Temple's inequality for a quadratic-plus-quartic potential on the line

(a) A particle on the line has H = −d²/dx² + V with V = x⁴/10 + 2x² (ħ²/2m = 1). E₀ is its lowest energy. Enclose E₀ from the mean and variance of H in simple states, with a proved bound on the next level.
(b) As in (a), with V = x⁴/2 + 2x².

Bounds are rounded outwards (lower ones down, upper ones up), and energy variances are rounded up. Gaps and percentages come from the rounded numbers as printed.

(a) The ground state has no node, so work among even states. By symmetry all formulas are written for x > 0.

Let E₁ be the next level in this sector. The harmonic potential V₀ = 9x²/4 has levels eₙ = (3/2)(4n + 1). Since
  V − V₀ + 1/6 = x⁴/10 − x²/4 + 1/6 = (1/10)(x² − 5/4)² + 1/96 ≥ 0
min–max gives E₁ ≥ 15/2 − 1/6 = 22/3.

If E₁ ≥ ρ, then (H − E₀)(H − ρ) ≥ 0, so a state of mean energy η < ρ and variance σ² gives Temple's bounds η − σ²/(ρ − η) ≤ E₀ ≤ η. Take ρ = 22/3.

For ψ = φ = e^(−3x²/4), (H − 3/2)ψ = (x⁴/10 − x²/4)φ. Averaging over the normalized φ², ⟨xⁿ⁺²⟩/⟨xⁿ⟩ = (n + 1)/3, so ⟨x²⟩ = 1/3, ⟨x⁴⟩ = 1/3, ⟨x⁶⟩ = 5/9 and ⟨x⁸⟩ = 35/27. Then
  (ψ, (H − 3/2)ψ) = ⟨x⁴/10 − x²/4⟩ = 1/30 − 1/12 = −1/20
  ‖(H − 3/2)ψ‖² = ⟨x⁸/100 − x⁶/20 + x⁴/16⟩ = 7/540 − 1/36 + 1/48 = 13/2160
so η = 3/2 − 1/20 = 29/20 and σ² = 13/2160 − (1/20)² = 19/5400. Thus E₀ ≥ 29/20 − (19/5400)/(22/3 − 29/20) = 18419/12708 > 1.44940.

So 1.44940 ≤ E₀ ≤ 1.45000, a gap of 0.041% of the zero-point energy. Numerically (uncertified) E₀ ≈ 1.449665. On the same scale the lower bound misses it by 0.018%, and the upper by 0.023%. Weinstein's η − σ, which is first order in σ, gives only E₀ ≥ 1.39068 for this state.

(b) The harmonic potential V₀ = 4x² has levels eₙ = 2(4n + 1). Since
  V − V₀ + 2 = x⁴/2 − 2x² + 2 = (1/2)(x² − 2)² ≥ 0
min–max gives E₁ ≥ 10 − 2 = 8.

Take ρ = 8.

For ψ = φ = e^(−7x²/8), (H − 7/4)ψ = (x⁴/2 − 17x²/16)φ. Averaging over the normalized φ², ⟨xⁿ⁺²⟩/⟨xⁿ⟩ = 2(n + 1)/7, so ⟨x²⟩ = 2/7, ⟨x⁴⟩ = 12/49, ⟨x⁶⟩ = 120/343 and ⟨x⁸⟩ = 240/343. Then
  (ψ, (H − 7/4)ψ) = ⟨x⁴/2 − 17x²/16⟩ = 6/49 − 17/56 = −71/392
  ‖(H − 7/4)ψ‖² = ⟨x⁸/4 − 17x⁶/16 + 289x⁴/256⟩ = 60/343 − 255/686 + 867/3136 = 1749/21952
so η = 7/4 − 71/392 = 615/392 and σ² = 1749/21952 − (71/392)² < 0.0469. Thus E₀ ≥ 615/392 − 0.0469/(8 − 615/392) > 1.5615.

So 1.5615 ≤ E₀ ≤ 1.5689, a gap of 0.47% of the zero-point energy. Numerically (uncertified) E₀ ≈ 1.56517. On the same scale the lower bound misses it by 0.23%, and the upper by 0.24%. Weinstein's η − σ, which is first order in σ, gives only E₀ ≥ 1.3523 for this state.